Moment hierarchy for a compass–Heisenberg-type model on the diamond-decorated diamond lattice, K = (−1, −1, −1), J = 0.5

Spins 1/2 with Pauli matrices σ = (X, Y, Z) sit on the infinite diamond lattice with every bond replaced by a bonded pair of sites, each joined to both its ends. Its 3D cell has ten sites (A1, A2, B1 to B8), and B2(1,0,0) is B2 shifted by (1,0,0) cells. Each cell's 20 bonds form three symmetry classes:
class 1, K₁ = −1: x-bonds A1–B1, A1–B2(1,0,0), A1–B4, A1–B8; z-bonds A2–B3(0,−1,0), A2–B5, A2–B6(0,0,1), A2–B7 (making four-arm stars)
class 2, K₂ = −1: y-bonds A1–B3, A1–B5(1,0,0), A1–B6, A1–B7, A2–B1, A2–B2, A2–B4(0,−1,0), A2–B8(0,0,1) (making four-arm stars)
class 3, K₃ = −1: y-bonds B1–B7, B2–B5, B3–B4, B6–B8 (making dimers)
H = Σ K σᵞᵢσᵞⱼ + J Σ σᵢ·σⱼ counts each bond once, with J = 0.5. Here γ is the bond's own axis. Bound the ground-state energy per site, e.

Bounds and proved ranges are rounded outwards (lower ends down, upper ends up), and a tiny safety margin can shift even round values. Gaps and percentages come from the printed numbers.

Let k₁, k₂, k₃ be the means of ⟨σᵞσᵞ⟩ over each class and c₁, c₂, c₃ those of ⟨σ·σ⟩ over each class. Then e = −0.8 k₁ − 0.8 k₂ − 0.4 k₃ + 0.4 c₁ + 0.4 c₂ + 0.2 c₃. A symmetry that permutes the bonds' axes permutes X, Y and Z with them, by a rotation that includes time reversal if the permutation is odd. One bond is diagonal in Bell states, with levels −0.5, 1.5, −0.5, −0.5. Term by term, e ≥ −2 × 0.5 = −1.0000.

Any state bounds e from above. These repeat a unit along the given cell vectors, perhaps with commuting or disjoint gates on top, so that interval arithmetic can evaluate them on the infinite lattice.
optimized unit | repeated by | e ≤
ten unentangled spins | (1,0,0) (0,1,0) (0,0,1) | −0.7656
ten spins with 20 commuting gates exp(−iθSᶻSᶻ), one a bond, in local axes | (1,0,0) (0,1,0) (0,0,1) | −0.7708
one 11-site and one 9-site cluster | (1,0,0) (1,−1,1) (0,1,1) | −0.7698
two 10-site clusters joined by four 4-site gates | (1,0,0) (0,1,2) (0,1,0) | −0.7715

The matrix ⟨P†Q⟩ over any list of operators is positive semidefinite in every state. A ground state averaged over symmetries keeps its energy, so entries can be equated under translations and 48 point operations, and many vanish or coincide by spin symmetries and time reversal. Optimizing over the remaining entries, or moments, is a semidefinite program, whose dual certificate is verified in interval arithmetic. Lists are centred on A1 and B1, with 1 included, and reach is the sum of an operator's sites' distances from the centre, in bonds. For example, with A1, B1, B3, B4 as sites 0 to 3, the matrix's real part includes
P \ Q | X₀ | X₁ | X₂ | iZ₀Y₂ | iZ₀Y₃
X₀ | 1 | k₁ | ⟨X₀X₂⟩ | k₂ | ⟨Y₀Y₃⟩
X₁ | k₁ | 1 | ⟨X₁X₂⟩ | 0 | 0
X₂ | ⟨X₀X₂⟩ | ⟨X₁X₂⟩ | 1 | −⟨Z₀Z₂⟩ | 0
iZ₀Y₂ | k₂ | 0 | −⟨Z₀Z₂⟩ | 1 | k₃
iZ₀Y₃ | ⟨Y₀Y₃⟩ | 0 | 0 | k₃ | 1

rung | operators added (how many at each centre) | moments | e ≥ | relative gap to −0.7715 | seconds
1 | X, Y, Z to reach 1 (27+12); H's own bond strings to reach 1 (24+9) | 19 | −0.8264 | 7.1% | <0.1
2 | X, Y, Z to reach 4 (147+174); H's own bond strings to reach 4 (60+69) | 384 | −0.8048 | 4.3% | 0.2
3 | other Pauli strings on bonds to reach 3 (120+102) | 574 | −0.7959 | 3.2% | 0.4
4 | products of spins two steps apart to reach 2 (252+117) | 1381 | −0.7926 | 2.7% | 2
5 | other Pauli strings on bonds to reach 6 (336+210); products of spins two steps apart to reach 3 (252+225); three-spin products to reach 3 (972+432) | 4499 | −0.7801 | 1.1% | 53
Three-spin products live on connected triples.

Starting from rung 4's −0.7926, each group of operators is either dropped or extended by one shell, and the extensions' gains were used to choose rung 5:
operators | e ≥ if dropped | next reach (how many) | moments | e ≥ if extended
X, Y, Z | −0.7959 | 5 (363+228) | 1520 | −0.7923
H's own bond strings | −0.8070 | 5 (132+105) | 1936 | −0.7925
other Pauli strings on bonds | −0.7977 | 4 (120+138) | 1539 | −0.7925
products of spins two steps apart | −0.7959 | 3 (252+225) | 1475 | −0.7925
three-spin products | absent | 2 (756+81) | 2353 | −0.7826
Dropping H's own bond strings costs most, 0.0144 or 68% of that rung's gap. Of the extensions that were run, that of three-spin products gains most, 0.01 or 47% of that rung's gap.

Rung 5 raises the −1.0000 found by hand to −0.7801, with a separate certificate that isn't printed. So −0.7801 ≤ e ≤ −0.7715, which is 0.0059 to 0.0145 below the unentangled state's −0.7656. Diagonalizing 10 sites with periods (1,0,0) (0,1,0) (0,0,1) gives an uncertified −0.7792. Minimizing and maximizing a mean under rung 4 and e ≤ −0.7715 bounds it too.
symmetry-averaged mean | rung 5, uncertified | best trial state | proved range
k₁ | 0.650 | 0.698 | 0.387 to 0.813
k₂ | 0.172 | 0.053 | −0.098 to 0.552
k₃ | −0.206 | −0.068 | not run
c₁ | 0.550 | 0.678 | not run
c₂ | −0.406 | −0.611 | not run
c₃ | −1.311 | −1.122 | −1.988 to −0.784

At other values of J, rung 4 and a state with commuting gates, its repeating unit and angles chosen afresh for each row, give these bounds, beside some of the rung's uncertified means:
J | e ≥ | e ≤ | relative gap | c₁ | c₂ | c₃
−0.1 | −1.4656 | −1.4591 | 0.45% | 0.98 | 0.93 | 0.97
0.1 | −1.0897 | −1.0795 | 0.94% | 0.97 | 0.85 | 0.91
0.3 | −0.8038 | −0.7631 | 5.3% | 0.82 | −0.02 | −0.22
0.7 | −0.9508 | −0.9073 | 4.8% | 0.09 | −0.87 | −1.31
0.9 | −1.2209 | −1.1264 | 8.4% | −0.48 | −0.84 | −1.07
1.3 | −1.8532 | −1.6664 | 11% | −0.75 | −0.87 | −0.87